Rydberg blockade on a 19-site patch of the square lattice, at detuning Δ = 1

19 atoms sit on a square grid of spacing 1 (dots are empty):
  .  .  1  2  3  .
  4  5  6  7  8  9
  . 10 11 12 13 14
  .  . 15 16 17  .
  .  . 18 19  .  .
A radius of 1.2 blockades 27 pairs. No such pair may be doubly excited. In units of half the Rabi frequency, H = −Σ σˣᵢ − Δk on the allowed configurations, where k counts excited atoms and Δ = 1. Bound the lowest energy E₀.

Bounds, including those on Hψ/ψ, ⟨k⟩ and the cliques' levels, are rounded outwards (lower ones down, upper ones up). Widths come from the printed bounds.

Keeping the blockade only inside the cliques {1,6}, {2,3}, {4,5}, {7,12}, {8,9}, {10,11}, {13,14}, {15,16}, {17}, {18,19} enlarges the space, which can only lower the energy. Each clique is then a superatom whose drive grows as √size, with lowest level −(1 + √(1 + 4×2))/2 = −2 and −(1 + √(1 + 4×1))/2 > −1.619, so E₀ ≥ −9×2 − 1.619 = −19.619.

Off-diagonal elements are ≤ 0, so E₀ ≥ min Hψ/ψ for any ψ > 0 (Barta). The N(k) configurations with k excitations leave at most F(k) atoms free to be excited. Take ψ = 1.03ᵏ. Then Hψ/ψ (last column) is lowest for an excited set that leaves the most free:
k | N | such a set | its free atoms | F | −k/1.03 − k − 1.03F ≥
0 | 1 | {} | {1…19} | 19 | −19.57
1 | 19 | {4} | {1,2,3,6…19} | 17 | −19.49
2 | 144 | {4,10} | {1,2,3,6,7,8,9,12…19} | 15 | −19.4
3 | 569 | {1,3,4} | {7,9…19} | 12 | −18.28
4 | 1288 | {4,10,15,19} | {1,2,3,6,7,8,9,12,13,14,17} | 11 | −19.22
5 | 1735 | {4,10,15,17,19} | {1,2,3,6,7,8,9,12,14} | 9 | −19.13
6 | 1404 | {4,10,12,15,17,19} | {1,2,3,6,8,9,14} | 7 | −19.04
7 | 671 | {4,6,10,12,15,17,19} | {2,3,8,9,14} | 5 | −18.95
8 | 179 | {2,4,6,8,10,12,14,17} | {15,18,19} | 3 | −18.86
9 | 23 | {2,4,6,8,10,12,14,15,17} | {19} | 1 | −18.77
10 | 1 | {2,4,6,8,10,12,14,15,17,19} | {} | 0 | −19.71
So this ψ gives E₀ ≥ −19.71. From above, ψ = 1.2ᵏ weights the rows by N×1.44ᵏ ≈ 1, 27.4, 299, 1699, 5538, 10,743, 12,518, 8615, 3309, 612, 38.3. The unrounded weights give ⟨k⟩ ≥ 5.745, so E₀ ≤ −(1 + 2/1.2)⟨k⟩ ≤ −15.32.

Now let ψ be any function of k. Barta gives E₀ ≥ −18.99 if every ratio r(k) = ψ(k+1)/ψ(k) has F(k)r(k) ≤ 18.99 − k − k/r(k−1). Rounding each down:
  r(0) = 18.99/19 → 0.999
  r(1) = (18.99 − 1 − 1/0.999)/17 → 0.999
  r(2) = (18.99 − 2 − 2/0.999)/15 → 0.999
  r(3) = (18.99 − 3 − 3/0.999)/12 → 1.082
  r(4) = (18.99 − 4 − 4/1.082)/11 → 1.026
  r(5) = (18.99 − 5 − 5/1.026)/9 → 1.012
  r(6) = (18.99 − 6 − 6/1.012)/7 → 1.008
  r(7) = (18.99 − 7 − 7/1.008)/5 → 1.009
  r(8) = (18.99 − 8 − 8/1.009)/3 → 1.02
  r(9) = (18.99 − 9 − 9/1.02)/1 → 1.166
and finally 18.99 − 10 − 10/1.166 ≈ 0.41 ≥ 0. This is a tridiagonal eigenproblem with squared off-diagonals (k+1)F(k) = 19, 34, 45, 48, 55, 54, 49, 40, 27, 10. Rayleigh's upper bound replaces F(k) by its mean (k+1)N(k+1)/N(k), giving 19, 2²×144/19 ≈ 30.3, 3²×569/144 ≈ 35.6, 4²×1288/569 ≈ 36.2, 5²×1735/1288 ≈ 33.7, 6²×1404/1735 ≈ 29.1, 7²×671/1404 ≈ 23.4, 8²×179/671 ≈ 17.1, 9²×23/179 ≈ 10.4, 10²×1/23 ≈ 4.35.

Barta's and Rayleigh's bounds, each optimized separately, with parameters counted after symmetry and widths relative to the 6.3943 that driving provably gains below −10:
  ψ(k), from the two tridiagonal eigenvalues (10 parameters): [−18.9833, −15.3884], 56%
  a factor per excited atom (19 parameters): [−19.0697, −16.3671], 42%
  × a function of k (28 parameters, 0.1 s): [−18.2347, −16.3692], 29%
  × a factor per free atom (46 parameters, 0.9 s): [−16.7499, −16.3900], 5.6%
  × pair factors at distance 2 in the blockade graph (79 parameters, 4 s): [−16.6324, −16.3907], 3.8%
  eigenvector (all 6034 configurations): [−16.3944, −16.3943]

Eigenvectors also give E₀ ≥ −14.7765 at Δ = 0.75 and −18.1753 at 1.25. By concavity in Δ, the ground state's ⟨k⟩ lies between 4(16.3943 − 14.7765) = 6.4712 and 4(18.1753 − 16.3943) = 7.124.